A particle in a convex pentagon

The vertices are A(0, 0), B(2, 0), C(3, 1), D(2, 2) and E(0, 1). Bound the lowest eigenvalue λ of the continuum −∇² with hard walls.

Bounds are rounded outwards (lower ones down, upper ones up), and mean energies are rounded up. Gaps and errors come from the printed bounds.

Each side has a linear function d that vanishes on it, and a point's distance from it is d/|∇d|.

side | function | length | value at (3/2, 1) | length/distance
AB | d₁ = y | 2 | 1 | 2
BC | d₂ = y + 2 − x | √2 | 3/2 | 4/3
CD | d₃ = 4 − x − y | √2 | 3/2 | 4/3
DE | d₄ = x + 2 − 2y | √5 | 3/2 | 10/3
EA | d₅ = x | 1 | 3/2 | 2/3

The area is S = 4, the perimeter P = 8.0645, and the last column adds up to Q = 8.6667. As d₁ + d₂ + d₄ = 4, the inradius is R ≤ 4/(1 + √2 + √5) ≤ 0.8602. With j = 2.4048255… the first zero of J₀, the classical inequalities for convex regions give:

name | inequality | bound
Hersch | λ ≥ (π/2R)² | 3.334
Makai | λ ≥ (πP/4S)² | 2.507
Faber–Krahn | λ ≥ πj²/S | 4.542
Pólya–Szegő | λ ≤ j²Q/2S | 6.266
Pólya | λ ≤ (πP/2S)² | 10.03

Next, |∇ψ|² = (1/13)(2∂xψ − 3∂yψ)² + (1/13)(3∂xψ + 2∂yψ)². The longest chords in these directions are (1/2)×(2, −3) (between B and (1, 3/2)) and (4/5)×(3, 2) (between A and (12/5, 8/5)). On a chord t×v, the squared derivative along v costs at least π²/t², so λ ≥ π²(4/13 + 25/208) ≥ 4.223.

Barta's bound is the infimum of −∇²φ/φ for a positive φ. With φ = d₁^0.7 d₂^0.4 d₃^0.8 d₄^0.7 d₅^0.6 that ratio is

0.21/d₁² + 0.48/d₂² + 0.32/d₃² + 1.05/d₄² + 0.24/d₅² − 0.56/(d₁d₂) + 1.12/(d₁d₃) + 1.96/(d₁d₄) + 1.68/(d₂d₄) + 0.48/(d₂d₅) − 1.12/(d₃d₄) + 0.96/(d₃d₅) − 0.84/(d₄d₅).

Exact Bernstein coefficients on 14 triangles show it to be at least 3.29. At (1.6, 0.9), where d = (0.9, 1.3, 1.5, 1.8, 1.6), it is 3.306. This bound is below Faber–Krahn's.

Crouzeix–Raviart elements prove λ₂ ≥ 10.1, so Temple's bound is mean − variance/(10.1 − mean). The trial states are d₁d₂d₃d₄d₅ times a polynomial. The mean energy and variance below belong to the polynomial that is best for Temple, and Rayleigh's upper bound has its own.

degree | terms | mean | variance | Temple | Rayleigh | gap/Rayleigh | time
0 | 1 | 5.575 | 3.765 | 4.742 | 5.575 | 15% | 4 ms
1 | 3 | 5.569 | 3.57 | 4.781 | 5.524 | 13% | 5 ms
2 | 6 | 5.530 | 3.273 | 4.813 | 5.492 | 12% | 6 ms
4 | 15 | 5.729 | 2.82 | 5.083 | 5.461 | 6.9% | 10 ms
6 | 28 | 5.816 | 2.667 | 5.193 | 5.456 | 4.8% | 20 ms
8 | 45 | 5.7873 | 2.292 | 5.255 | 5.45382 | 3.6% | 30 ms

Lehmann–Goerisch with 446 quintic finite-element functions gives 5.452881 ≤ λ ≤ 5.452893. Measured from the latter, Temple's error at degree 8 is about 210 times Rayleigh's. At B, with 135.0°, ψ grows as r^1.33, but these polynomials as r².